Diffusion coefficient of an exclusion process whose hops depend on four neighbours

Each site of an infinite chain is empty (0) or holds a particle (1). Strings of adjacent sites change at these rates:
001000 ⇌ 000100: 1 both ways
001001 ⇌ 000101: 5 both ways
001010 ⇌ 000110: 5 both ways
001011 ⇌ 000111: 1 both ways
011000 ⇌ 010100: 5 both ways
011001 ⇌ 010101: 1 both ways
011010 ⇌ 010110: 1 both ways
011011 ⇌ 010111: 3 both ways
101000 ⇌ 100100: 5 both ways
101001 ⇌ 100101: 1 both ways
101010 ⇌ 100110: 1 both ways
101011 ⇌ 100111: 3 both ways
111000 ⇌ 110100: 1 both ways
111001 ⇌ 110101: 3 both ways
111010 ⇌ 110110: 3 both ways
In equilibrium the sites are independent, and 0, 1 have probabilities 3/4, 1/4. Particles are conserved, so there is no gap: if nothing else is conserved, hydrodynamics predicts that a wave of small wave number k relaxes at the rate Dk². Bound the Green–Kubo coefficient D.

Bounds are rounded outwards (lower ones down, upper ones up). Percentages come from the printed bounds, and the one after “at least” is rounded down.

The density is 1/4, and the particle number's variance per site is χ = 3/16. By the Varadhan–Spohn formula, Dχ is the infimum of ΣPc(d + δG)². The sum is over the forward moves, of probability P, rate c and particle displacement d, and δG is the change in any weighted count G of local patterns. G = 0 gives Dχ ≤ (243/4096) + (81/4096)(5) + (81/4096)(5) + (27/4096) + (81/4096)(5) + (27/4096) + (27/4096) + (9/4096)(3) + (81/4096)(5) + (27/4096) + (27/4096) + (9/4096)(3) + (27/4096) + (9/4096)(3) + (9/4096)(3) = 2133/4096, so D ≤ 711/256.

Upper bounds. Let N count a pattern, with * for any site. Scaling one count optimally removes b²/A, where b = ΣPc·d·δG and A = ΣPc·δG². For G = N(1**11) − N(11**1), the flux Pc, in units of 1/1048576, splits by (d, δG) as (1, −2): 486, (1, −1): 85536, (1, 0): 409185, (1, 1): 50598, (1, 2): 243. The distinct gains from a pattern of up to 5 sites that contains no 0, alone or less its mirror image:
G | b | A | D ≤
N(1**11) | −0.01689 | 0.09826 | 2.762
N(1*111) | 351/65536 | 0.01998 | 2.770
N(1**11) − N(11**1) | −0.03378 | 0.1326 | 2.732
N(1*111) − N(111*1) | 351/32768 | 0.03311 | 2.759
Together, N(1**11) − N(11**1), N(1*111) − N(111*1) and N(1*11) − N(11*1) have A = [[0.1326,0.01427,−729/16384], [0.01427,0.03311,243/8192], [−729/16384,243/8192,81/512]] and b = (−0.03378, 351/32768, 0). The weights −A⁻¹b = (0.419, −0.733, 0.255) remove b·A⁻¹b, and give D ≤ 2.660.

Lower bounds. Take other reversible rates a, of either sign, on the same moves, such that forward minus backward rates in a window equal h(window less its last site) − h(window less its first). Then ΣPa·δG = 0 for every G, and Cauchy–Schwarz gives Dχ ≥ (ΣPad)²/Σ(Pa²/c).
With each rule padded to 6 sites, take a = 10 for 001000→000100, 12 for 001001→000101, 15 for 001010→000110, 9 for 001011→000111, 15 for 011000→010100, 17 for 011001→010101, 12 for 011010→010110, 6 for 011011→010111, 12 for 101000→100100, 14 for 101001→100101, 17 for 101010→100110, 11 for 101011→100111, 9 for 111000→110100, 11 for 111001→110101, 6 for 111010→110110. Then h = 10[**1**] + 2[**1*1] + 5[**11*] − 8[**111] − 2[*1**1] − 3[*1*1*] + 8[*1*11] + 5[*11**] − 8[*111*] − 2[1**1*] + 2[1*1**] + 8[11*1*] − 8[111**], where brackets test a pattern. So Dχ ≥ (9/4)²/(82947/5120), and D ≥ 1.666.

Optimizing over all patterns, or all such rates, within a window:
sites | independent choices of a | D ≥ | D ≤ | seconds
2 | – | – | 2.778 | <0.01
3 | – | – | 2.778 | <0.01
4 | – | – | 2.778 | <0.01
5 | – | – | 2.660 | 0.01
6 | 3 | 1.666 | 2.355 | 0.05
7 | – | – | 2.336 | 0.3
8 | 8 | 1.798 | 2.326 | 0.8
10 | 27 | 1.969 | – | 2

So 1.969 ≤ D ≤ 2.326, a width of 15% of the upper bound. The uncorrelated estimate G = 0 is too high by at least 19%. With the same rates at other densities (a on 8 sites, G on 7):
density | bound from G = 0 | D ≥ | D ≤
1/28 | 1.513 | 1.425 | 1.482
1/10 | 2.174 | 1.758 | 2.005
1/2 | 2.438 | 1.410 | 1.976
3/4 | 1.715 | 1.061 | 1.403